Rotational levels of ¹¹⁵In²⁸Si up to J = 80

For the ⁴Σ⁻ state of ¹¹⁵In²⁸Si, with electron spin ignored, let ρ = r/(2.608 Å) > 0 be the scaled bond length and z = 1 − 1/ρ. At rotational quantum number J, in cm⁻¹,

H_J = 0.1102(−d²/dρ² + J(J + 1)/ρ²) + V, V = 162300z² − 180000z³ − 97000z⁴ − 507000z⁵ + 5900000z⁶.

The constant B = 0.1102 belongs to the reduced mass 22.499 u. V was fitted to CCSD(T)/def2-TZVPP energies from 2.36 to 3.07 Å (rms error 0.8 cm⁻¹ about its unrounded minimum) and made to keep a single well outside that range; the rounded numbers define H_J.

Bound the lowest eigenvalue E(J) for J ≤ 80, and the rotational constant B₀ = 0.1102⟨1/ρ²⟩ of the J = 0 state. All claims are about this model, not about experiment.

Bounds, including the coefficients of linear ones, the range of B₀'s percentage change and any figure marked "at least", are rounded outwards (lower ones down, upper ones up). Gaps and percentages come from the printed numbers.

By Sturm's theorem V ≥ 126300(z − 0.00023)² − 0.04 for all z < 1. The right side is Kratzer's potential, 126300/ρ² − 252541.9/ρ + 126241.9. Its 1/ρ² term joins the centrifugal one, leaving a Coulomb problem at any J. With g = 126300/0.1102 = 1146098.00 and n = ½ + √(g + (J + ½)²),

E(J) ≥ 126300·0.99977²·(1 − g/n²) − 0.04.

At J = 0, n = 1071.059785 and E ≥ 117.8; at J = 80, n = 1074.081973 and E ≥ 826.5. The curve 126000z², also under V and with its own g = 1143375.68, gives a lower bound β on the next level when n is raised by 1.

Trial functions ρ^p exp(−bρ) have rational moments. For J = 0 take p = 1211.8 and b = 1210, so that (2423.6 − k)⟨zᵏ⁺¹⟩ = (3.6 − 2k)⟨zᵏ⟩ + k⟨zᵏ⁻¹⟩ and ⟨z⟩ = 0.00149, ⟨z²⟩ = 0.000413761, ⟨z³⟩ = 1.158×10⁻⁶, ⟨z⁴⟩ = 5.12×10⁻⁷, ⟨z⁵⟩ = 9.85×10⁻¹⁰ and ⟨z⁶⟩ = 1.06×10⁻⁹. The kinetic energy is 0.1102·1210²/2422.6 = 66.5994 and ⟨V⟩ = 67.1534 − 0.2085 − 0.0496 − 0.0005 + 0.0062. The sum ε, rounded up below, is an upper bound, and with the variance σ² Temple's lower bound is ε − σ²/(β − ε).

J | Kratzer's bound | p | b | ε | σ² | β | Temple's bound
0 | 117.8 | 1211.8 | 1210 | 133.501 | 14.1 | 352.7 | 133.436
20 | 164.0 | 1212.2 | 1210 | 179.650 | 14.0 | 398.8 | 179.586
40 | 297.9 | 1211.2 | 1208 | 313.554 | 14.0 | 532.5 | 313.490
60 | 519.1 | 1208.85 | 1204 | 534.774 | 14.0 | 753.1 | 534.709
80 | 826.5 | 1207.2 | 1200 | 842.581 | 14.0 | 1059.8 | 842.516

At J = 80 the gap between the bounds, relative to the rotational energy 709.1, is 2.3% with Kratzer's curve (200 ms) and 0.0092% with Temple's (70 ms, given β). Mixing in the powers ρ^(p−2) to ρ^(p+2) gives [842.563081, 842.563105], or 3.4×10⁻⁶% (4 ms, given β, p and b), and with ρ^(p−4) to ρ^(p+4) the gap is 1.4×10⁻⁷% (7 ms). Those nine functions give 133.482815 ≤ E(0) ≤ 133.482816, 179.632487 ≤ E(20) ≤ 179.632488, 313.536400 ≤ E(40) ≤ 313.536401, 534.755675 ≤ E(60) ≤ 534.755676 and 842.563100 ≤ E(80) ≤ 842.563101.

H_J is linear in λ = J(J + 1), so E is a minimum of linear functions and concave in λ. It lies above the chord from λ = 0 to 6480, and below the line given by the J = 0 trial function, whose ⟨1/ρ²⟩ is 2420²/(2423.6·2422.6). For all 81 values of J at once,

133.482 + 0.109425λ ≤ E(J) ≤ 133.501 + 0.109919λ.

At J = 40 (λ = 1640) this reads 312.939 ≤ E ≤ 313.76816. The chord loses 0.60 there, against 16 for Kratzer's curve.

B₀ is the slope at λ = 0, so it lies between the slopes of the chords on either side. The operator is just as well defined for the unphysical λ = ±¼. Thirteen functions give E ≥ 133.4553376932 at λ = −¼, E ≤ 133.4828156061 at 0 and E ≥ 133.5102935095 at ¼, so 0.109911613 ≤ B₀ ≤ 0.109911652. Zero-point motion thus changes the rotational constant of ¹¹⁵In²⁸Si by −0.2617% to −0.2616%. Dunham's first-order estimate, with ω = 2√(0.1102·162300) and a₁ = −180000/162300 − 2, is B + 3B²(1 + a₁)/ω = 0.10991273, too high by at least 1.0×10⁻⁶.

Concavity also makes the rigid rotor E(0) + B₀λ an upper bound. Its certified excess, beside the usual centrifugal estimate (0.1102²/162300)λ², is:

J | excess | estimate
20 | [0.013204, 0.013223] | 0.01319907
40 | [0.201459, 0.201526] | 0.201248
60 | [1.00364, 1.00379] | 1.00232
80 | [3.14696, 3.14723] | 3.14192

At J = 80 the estimate is too low by at least 0.0050.

Gaps and ratios use the printed bounds unless stated. Intermediate decimals and uncertified values are each rounded from full precision.